Both bounds from the moments of r₁₂: masses 3 and 1 with the repulsion e^(−r/4)/(2r)

In the 3D continuum, two particles around a fixed centre have, in scaled units,
H = p₁²/6 + p₂²/2 − 1/r₁ − 1/r₂ + V, with V = e^(−r₁₂/4)/(2r₁₂).
Bound the lowest energy E.

Final and intermediate bounds are rounded outwards (lower ones down, upper ones up), with their terms rounded in the safe direction and Δ down. Gaps come from the printed bounds.

1. The bare state. Without V the ground state is φ = exp(−3r₁ − r₂), at −2, and the next level is 3/8 higher. That alone gives E ≥ −2. Convolving the two clouds gives u = r₁₂ the density −(81u/64 − 81u²/16)e^(−2u) + (81u/64 + 27u²/16)e^(−6u), so
⟨u⟩ = 205/128, ⟨u²⟩ = 10/3, ⟨u³⟩ = 9851/1152, ⟨u⁴⟩ = 235/9;
⟨ue^(u/4)⟩ ≈ 2.788924, ⟨u²e^(u/4)⟩ ≈ 6.606357, ⟨u³e^(u/4)⟩ ≈ 19.31015, ⟨u⁴e^(u/4)⟩ ≈ 67.23801, ⟨u⁵e^(u/4)⟩ ≈ 271.9448;
⟨e^(−u/4)/u⟩ = 0.6832, ⟨e^(−u/4)⟩ ≈ 0.6851129, ⟨ue^(−u/4)⟩ ≈ 0.9799665, ⟨u²e^(−u/4)⟩ ≈ 1.819923, ⟨u³e^(−u/4)⟩ ≈ 4.162047.

2. Lower bounds. For any f(u), write ⟨f⟩φ as fφ plus a part orthogonal to φ. A state's overlap with the first is limited by its ⟨V⟩, and with the second by its excitation energy, through Cauchy–Schwarz. So E ≥ −2 + Δ whenever 0 < Δ < 3/8 and ⟨f⟩²/Δ ≥ ⟨f²/V⟩ + Var f/(3/8 − Δ).
f = 1 is Bazley's choice: ⟨1/V⟩ ≤ 5.5779 allows Δ = 0.1792, so E ≥ −1.8208.
f = 1 − 0.19u: f² = 1 − 0.38u + 0.0361u², ⟨f⟩ ≥ 0.69570, ⟨f²/V⟩ ≤ 1.9513 and Var f ≤ 0.02774. As 0.69570²/0.2263 ≥ 1.9513 + 0.02774/(3/8 − 0.2263), E ≥ −1.7737.
f = 1 − 0.3u + 0.027u²: f² = 1 − 0.6u + 0.144u² − 0.0162u³ + 0.000729u⁴, ⟨f⟩ ≥ 0.60953, ⟨f²/V⟩ ≤ 1.4296 and Var f ≤ 0.02804. As 0.60953²/0.2290 ≥ 1.4296 + 0.02804/(3/8 − 0.2290), E ≥ −1.771.

3. Upper bounds. The trial state g(u)φ lies ⟨(2/3)g′² + Vg²⟩/⟨g²⟩ above −2.
g = 1: E ≤ −2 + 0.3416 = −1.6584.
g = 1 + 0.5u: g² = 1 + u + 0.25u² and g′² = 0.25, so E ≤ −2 + (0.1667 + 0.80666)/3.4348 ≤ −1.7166.
g = 1 + 0.3u + 0.07u²: g² = 1 + 0.6u + 0.23u² + 0.042u³ + 0.0049u⁴ and g′² = 0.09 + 0.084u + 0.0196u², so E ≤ −2 + (0.1933 + 0.70825)/3.2146 ≤ −1.7195.

Result: −1.771 ≤ E ≤ −1.7195. Relative to the trial energy's rise above step 1, 0.2805, the gaps are 36.1% (constant f), 19.3% (linear f) and 18.4% (quadratic f).

Second case. Two particles around a fixed centre have, in scaled units,
H = p₁²/6 + p₂²/2 − 1/r₁ − 1/r₂ + V, with V = e^(−r₁₂/4)/(3r₁₂).

1. The bare state. As in the last case.

2. Lower bounds. Now E ≥ −2 + Δ whenever 0 < Δ < 3/8 and ⟨f⟩²/Δ ≥ ⟨f²/V⟩ + Var f/(3/8 − Δ).
f = 1 is Bazley's choice: ⟨1/V⟩ ≤ 8.3668 allows Δ = 0.1195, so E ≥ −1.8805.
f = 1 − 0.22u: f² = 1 − 0.44u + 0.0484u², ⟨f⟩ ≥ 0.64765, ⟨f²/V⟩ ≤ 2.4503 and Var f ≤ 0.03719. As 0.64765²/0.1599 ≥ 2.4503 + 0.03719/(3/8 − 0.1599), E ≥ −1.8401.
f = 1 − 0.37u + 0.037u²: f² = 1 − 0.74u + 0.2109u² − 0.02738u³ + 0.001369u⁴, ⟨f⟩ ≥ 0.53075, ⟨f²/V⟩ ≤ 1.5122 and Var f ≤ 0.03776. As 0.53075²/0.1663 ≥ 1.5122 + 0.03776/(3/8 − 0.1663), E ≥ −1.8337.

3. Upper bounds. The trial state g(u)φ lies ⟨(2/3)g′² + Vg²⟩/⟨g²⟩ above −2.
g = 1: E ≤ −2 + 0.22774 ≤ −1.7722.
g = 1 + 0.3u: g² = 1 + 0.6u + 0.09u² and g′² = 0.09, so E ≤ −2 + (0.06 + 0.39416)/2.2609 ≤ −1.7991.
g = 1 + 0.2u + 0.03u²: g² = 1 + 0.4u + 0.1u² + 0.012u³ + 0.0009u⁴ and g′² = 0.04 + 0.024u + 0.0036u², so E ≤ −2 + (0.06030 + 0.36028)/2.1000 ≤ −1.7997.

Result: −1.8337 ≤ E ≤ −1.7997. Relative to the trial energy's rise above step 1, 0.2003, the gaps are 40.3% (constant f), 20.2% (linear f) and 17.0% (quadratic f).

Third case. Two particles around a fixed centre have, in scaled units,
H = p₁²/6 + p₂²/2 − 1/r₁ − 1/r₂ + V, with V = e^(−r₁₂/4)/(4r₁₂).

1. The bare state. As in the last case.

2. Lower bounds. Now E ≥ −2 + Δ whenever 0 < Δ < 3/8 and ⟨f⟩²/Δ ≥ ⟨f²/V⟩ + Var f/(3/8 − Δ).
f = 1 is Bazley's choice: ⟨1/V⟩ ≤ 11.156 allows Δ = 0.0896, so E ≥ −1.9104.
f = 1 − 0.23u: f² = 1 − 0.46u + 0.0529u², ⟨f⟩ ≥ 0.63164, ⟨f²/V⟩ ≤ 3.0861 and Var f ≤ 0.04065. As 0.63164²/0.1228 ≥ 3.0861 + 0.04065/(3/8 − 0.1228), E ≥ −1.8772.
f = 1 − 0.4u + 0.042u²: f² = 1 − 0.8u + 0.244u² − 0.0336u³ + 0.001764u⁴, ⟨f⟩ ≥ 0.49937, ⟨f²/V⟩ ≤ 1.7442 and Var f ≤ 0.04145. As 0.49937²/0.1303 ≥ 1.7442 + 0.04145/(3/8 − 0.1303), E ≥ −1.8697.

3. Upper bounds. The trial state g(u)φ lies ⟨(2/3)g′² + Vg²⟩/⟨g²⟩ above −2.
g = 1: E ≤ −2 + 0.1708 = −1.8292.
g = 1 + 0.2u: g² = 1 + 0.4u + 0.04u² and g′² = 0.04, so E ≤ −2 + (0.02667 + 0.24912)/1.7739 ≤ −1.8445.
A quadratic term would gain less than 0.0003 (uncertified).

Result: −1.8697 ≤ E ≤ −1.8445. Relative to the trial energy's rise above step 1, 0.1555, the gaps are 42.4% (constant f), 21.0% (linear f) and 16.2% (quadratic f).